Exactly solvable pieces for the mixed-spin (3/2, 1) Heisenberg model on a bond-depleted hyperoctagon lattice, J = (3/4, 3/4, 1/4, 1)

Spins 3/2 (A and C sites) and 1 (B sites) sit on an infinite hyperoctagon lattice with 1/12 of its bonds removed. Its 3D cell has eight sites (A1 to A4, B1, B2, C1, C2), and B2(0,0,1) is B2 shifted by (0,0,1) cells. Each cell's eleven bonds form four symmetry classes:
class 1, J₁ = 3/4: A1–A2, A3–A4 (making dimers)
class 2, J₂ = 3/4: A1–B1, A2–B2(0,0,1), A3–B1(0,−1,0), A4–B2(−1,−1,0) (making three-site paths)
class 3, J₃ = 1/4: A1–C1, A2–C2, A3–C1, A4–C2(−1,0,−1) (making three-site paths)
class 4, J₄ = 1: B1–B2 (making dimers)
H = Σ J Sᵢ·Sⱼ counts each bond once, with ħ = 1. Bound the ground-state energy per site, e.

Decimal bounds are rounded outwards (lower ones down, upper ones up). Gaps and percentages come from the printed numbers.

Let cₖ be the mean of ⟨S·S⟩ over class k. The classes have 1/4, 1/2, 1/2 and 1/8 bonds per site, so e = (3/16)c₁ + (3/8)c₂ + (1/8)c₃ + (1/8)c₄. An operator inequality on a small piece, averaged over its symmetry copies, constrains c₁, c₂, c₃ and c₄ in any state. Minimizing e under such constraints gives a lower bound. A piece's sites are numbered as listed, and a sum of spins shares its letter with its quantum number.

Single bonds allow −15/4 ≤ c₁, c₃ ≤ 9/4 for spins 3/2 and 3/2, −5/2 ≤ c₂ ≤ 3/2 for spins 1 and 3/2 and −2 ≤ c₄ ≤ 1 for spins 1 and 1, so e ≥ −151/64, with the optimum c = (−15/4, −5/2, −15/4, −2).

Stars.
(a) On the two-arm star {A1, B1, A2}, K = S₂+S₃ and T = S₁+K give S₁·K = (1/2)T(T+1) − (1/2)K(K+1) − 15/8, with minimum −21/4 at (K, T) = (5/2, 1) (next −15/4 at (3/2, 0), then −13/4 at (5/2, 2)). Its bonds 1–3 (class 1) and 1–2 (class 2) give c₁ + c₂ ≥ −21/4, which the last optimum's −25/4 violates.
(b) On the two-arm star {B1, B2, A1}, K = S₂+S₃ and T = S₁+K give S₁·K = (1/2)T(T+1) − (1/2)K(K+1) − 1, with minimum −7/2 at (K, T) = (5/2, 3/2) (next −5/2 at (3/2, 1/2)). Its bonds 1–3 (class 2) and 1–2 (class 4) give c₂ + c₄ ≥ −7/2, which the last optimum's −9/2 violates.
(c) On the three-arm star {A1, B1, A2, C1}, K = S₂+S₃+S₄ and T = S₁+K give S₁·K = (1/2)T(T+1) − (1/2)K(K+1) − 15/8, with minimum −15/2 at (K, T) = (4, 5/2) (next −6 at (3, 3/2), then −9/2 at (2, 1/2)). Its bonds 1–3 (class 1), 1–2 (class 2) and 1–4 (class 3) give c₁ + c₂ + c₃ ≥ −15/2, which the last optimum's −10 violates.
(d) On the three-arm star {B1, B2, A1, A3(0,1,0)}, K = S₂+S₃+S₄ and T = S₁+K give S₁·K = (1/2)T(T+1) − (1/2)K(K+1) − 1, with minimum −5 at (K, T) = (4, 3) (next −4 at (3, 2), then −3 at (2, 1)). Its bonds 1–3, 1–4 (class 2) and 1–2 (class 4) give 2c₂ + c₄ ≥ −5, which the last optimum's −7 violates.
By (a), (b), (c) and (d), e = (1/16)(c₁ + c₂) + (1/16)(c₂ + c₄) + (1/8)(c₁ + c₂ + c₃) + (1/16)(2c₂ + c₄) ≥ −21/64 − 7/32 − 15/16 − 5/16 = −115/64, now at c = (−15/4, −3/2, −9/4, −2).

Trial states give upper bounds.
Put A2, A4, B1 and C1 down and A1, A3, B2 and C2 up in every cell. Then 2 of 2, 4 of 4, 4 of 4 and 1 of 1 bonds are antiparallel, so c = (−9/4, −3/2, −9/4, −1) and e ≤ −89/64 < −1.3906.
On each antiparallel bond, with i up and j down, now apply exp(−2iθ SˣᵢSʸⱼ), and write s = sin θ, u = cos θ. These gates commute, and a partner of spin S shortens a site's mean spin by u^(2S). Summing 2S over a site's partners gives m = 8 (A1, A2, A3, A4, B1, B2) and 6 (C1, C2). With g = uᵐ⁻¹, a gated bond's ⟨S·S⟩ is multiplied by gᵢgⱼ + s(gᵢ + gⱼ):
  c₁ = −(9/4)u¹⁴ − (9/2)su⁷
  c₂ = −(3/2)u¹⁴ − 3su⁷
  c₃ = −(9/4)u¹² − (9/4)su⁵ − (9/4)su⁷
  c₄ = −u¹⁴ − 2su⁷
At s = 0.13, c ≈ (−2.5481, −1.6987, −2.5871, −1.1325) and e ≤ −1.5797.

Each row keeps the pieces above it, except in the last column. Gaps run from the exact fractions above to the −1.5797 of the gated state, relative to its magnitude.
pieces added | inequalities kept for these pieces (the strongest for each left side) | e ≥ | gap | e ≥ from these and single bonds
single bonds | 8 | −2.3594 | 49% | −2.3594
stars | 8 | −1.7969 | 14% | −1.7969
Of the inequalities kept in all rows together, four aren't printed above, as no bound in the table needs them.

So −1.7969 ≤ e ≤ −1.5797. The gated state leaves slack 1.0032 in (a), 0.6688 in (b), 0.6661 in (c) and 0.4701 in (d). Multiplied by 1/16, 1/16, 1/8 and 1/16, that is 29%, 19%, 38% and 14% of the gap of 0.2172. With e ≤ −1.5797, the inequalities above force c₁ ≤ −0.925; c₂ ≤ −0.631; c₃ ≤ −0.512.

Varying J₁ alone also uses:
  2c₂ ≥ −4, from equal weights on the two-arm star {B1, A1, A3(0,1,0)}
  2c₃ ≥ −6, from equal weights on the two-arm star {C1, A1, A3}
The bound is then a broken line:
J₁ | optimal c | e ≥
0 to 1/2 | (−5/2, −2, −3, −1) | −5/4 − (5/8)J₁
1/2 to 2 | (−15/4, −3/2, −9/4, −2) | −35/32 − (15/16)J₁